A wire network of eight cells at flux 1/12 per square

· 1 2 3 ·
4 5 6 7 8

Equal digits mark the unit squares of one cell, and thin wires follow the cells' outlines. With f = 1/12 flux quanta per square, bound the lowest eigenvalue λ of (−i d/ds − a)², where a is the vector potential along a wire and junctions are Kirchhoff. In a superconductor, λ sets the Little–Parks shift of Tc.

Bounds are rounded outwards (lower ones down, upper ones up). Percentages come from the printed bounds.

From the picture's lower left corner, the junctions are at A(2, 2), B(3, 2), C(1, 1), D(2, 1), E(3, 1), F(4, 1), G(1, 0), H(2, 0), I(3, 0), J(4, 0). A ring of length P whose flux is δ from an integer costs at least (2πδ/P)². Share out each wire's kinetic energy among rings:

cells enclosed | wires | P | flux | level | share | share×level ≥
1 | AC AD CD | 4 | 1/12 | π²/576 | 1/2 | 0.0085
3 | BE BF EF | 4 | 1/12 | π²/576 | 1/2 | 0.0085
4 | CG CG′ | 4 | 1/12 | π²/576 | 1/2 | 0.0085
6 | DE DH EI HI | 4 | 1/12 | π²/576 | 1/2 | 0.0085
8 | FJ FJ′ | 4 | 1/12 | π²/576 | 1/2 | 0.0085
2, 4, 5, 6, 7 | AB AD BE CD CG′ EF FJ GH HI IJ | 12 | 5/12 | 25π²/5184 | 1/2 | 0.0237
1, 2, 3, 5, 7, 8 | AB AC BF CG DE DH EI FJ′ GH IJ | 14 | 1/2 | π²/196 | 1/2 | 0.0251

No wire's shares may exceed 1 in all, and each wire collects share×level from every ring through it. The phase θ is for later.

wire | cells beside it | ℓ | θ = 2πf∫x dy | share used | cost per probability
AB | 2 | 1 | 0 | 1 | 0.0237 + 0.0251 = 0.0488
AC | 1 | 2 | −π/6 | 1 | 0.0085 + 0.0251 = 0.0336
AD | 1, 2 | 1 | −π/3 | 1 | 0.0085 + 0.0237 = 0.0322
BE | 2, 3 | 1 | −π/2 | 1 | 0.0085 + 0.0237 = 0.0322
BF | 3 | 2 | −2π/3 | 1 | 0.0085 + 0.0251 = 0.0336
CD | 1, 5 | 1 | 0 | 1 | 0.0085 + 0.0237 = 0.0322
CG | 4, 5 | 1 | −π/6 | 1 | 0.0085 + 0.0251 = 0.0336
CG′ | 4 | 3 | 0 | 1 | 0.0085 + 0.0237 = 0.0322
DE | 2, 6 | 1 | 0 | 1 | 0.0085 + 0.0251 = 0.0336
DH | 5, 6 | 1 | −π/3 | 1 | 0.0085 + 0.0251 = 0.0336
EF | 3, 7 | 1 | 0 | 1 | 0.0085 + 0.0237 = 0.0322
EI | 6, 7 | 1 | −π/2 | 1 | 0.0085 + 0.0251 = 0.0336
FJ | 7, 8 | 1 | −2π/3 | 1 | 0.0085 + 0.0237 = 0.0322
FJ′ | 8 | 3 | −5π/6 | 1 | 0.0085 + 0.0251 = 0.0336
GH | 5 | 1 | 0 | 1 | 0.0237 + 0.0251 = 0.0488
HI | 6 | 1 | 0 | 1 | 0.0085 + 0.0237 = 0.0322
IJ | 7 | 1 | 0 | 1 | 0.0237 + 0.0251 = 0.0488

The cheapest wire bounds the whole, so λ ≥ 0.0322, set by AD, BE, CD, CG′, EF, FJ and HI. From above, London's trial state has constant modulus. If its phase winds (0, 0, 0, 0, 0, 0, 0, 0) times around the cells, its loop currents 2πj obey Kirchhoff's equations, with lengths as resistances and winding − flux as the source:

4j₁ − j₂ − j₅ = −1/12
−j₁ + 4j₂ − j₃ − j₆ = −1/12
−j₂ + 4j₃ − j₇ = −1/12
4j₄ − j₅ = −1/12
−j₁ − j₄ + 4j₅ − j₆ = −1/12
−j₂ − j₅ + 4j₆ − j₇ = −1/12
−j₃ − j₆ + 4j₇ − j₈ = −1/12
−j₇ + 4j₈ = −1/12

Thus j ≈ (−0.05138, −0.06306, −0.05138, −0.03561, −0.05912, −0.06616, −0.05912, −0.03561), and Σj×(right side) ≈ 0.03512. Times 4π², over the total length 23, this gives λ ≤ 0.06029. The windings (0, 0, 1, 0, 0, 0, 0, 0) give the next-lowest value, 0.3936.

Solving on each wire gives an exact count. The levels below k² number Σ⌊kℓ/π⌋ plus the negative pivots of the Hermitian matrix with diagonal Σ cot kℓ and off-diagonals −Σexp(iθ)/sin kℓ.

Here every kℓ is below π, so only the pivots count.

k | pivots, A to J | count
0.2436 | 9.93, 8.20, 10.5, 11.5, 11.7, 8.09, 5.43, 5.38, 5.39, 0.00077 | 0
0.2437 | 9.93, 8.20, 10.5, 11.5, 11.7, 8.09, 5.43, 5.38, 5.39, −0.0039 | 1

The count gives 0.059340 ≤ λ ≤ 0.059390. The rings reach 54% of that upper bound, and London's exceeds it by 1.5%.

The three methods at this and other fields:

flux f | rings' bound, best shares | λ | London's bound | windings
1/20 | 0.0120 | 0.0215 to 0.0216 | 0.0218 | (0, 0, 0, 0, 0, 0, 0, 0)
1/12 | 0.0333 | 0.059340 to 0.059390 | 0.0603 | (0, 0, 0, 0, 0, 0, 0, 0)
1/10 | 0.0480 | 0.0848 to 0.0849 | 0.0869 | (0, 0, 0, 0, 0, 0, 0, 0)
1/5 | 0.118 | 0.249 to 0.250 | 0.348 | (0, 0, 0, 0, 0, 0, 0, 0)
3/10 | 0.148 | 0.373 to 0.374 | 0.527 | (0, 0, 0, 0, 0, 1, 0, 0)
2/5 | 0.201 | 0.440 to 0.441 | 0.536 | (0, 1, 0, 0, 1, 0, 1, 0)
1/2 | 0.308 | 0.478 to 0.479 | 0.570 | (0, 1, 0, 0, 1, 0, 1, 0)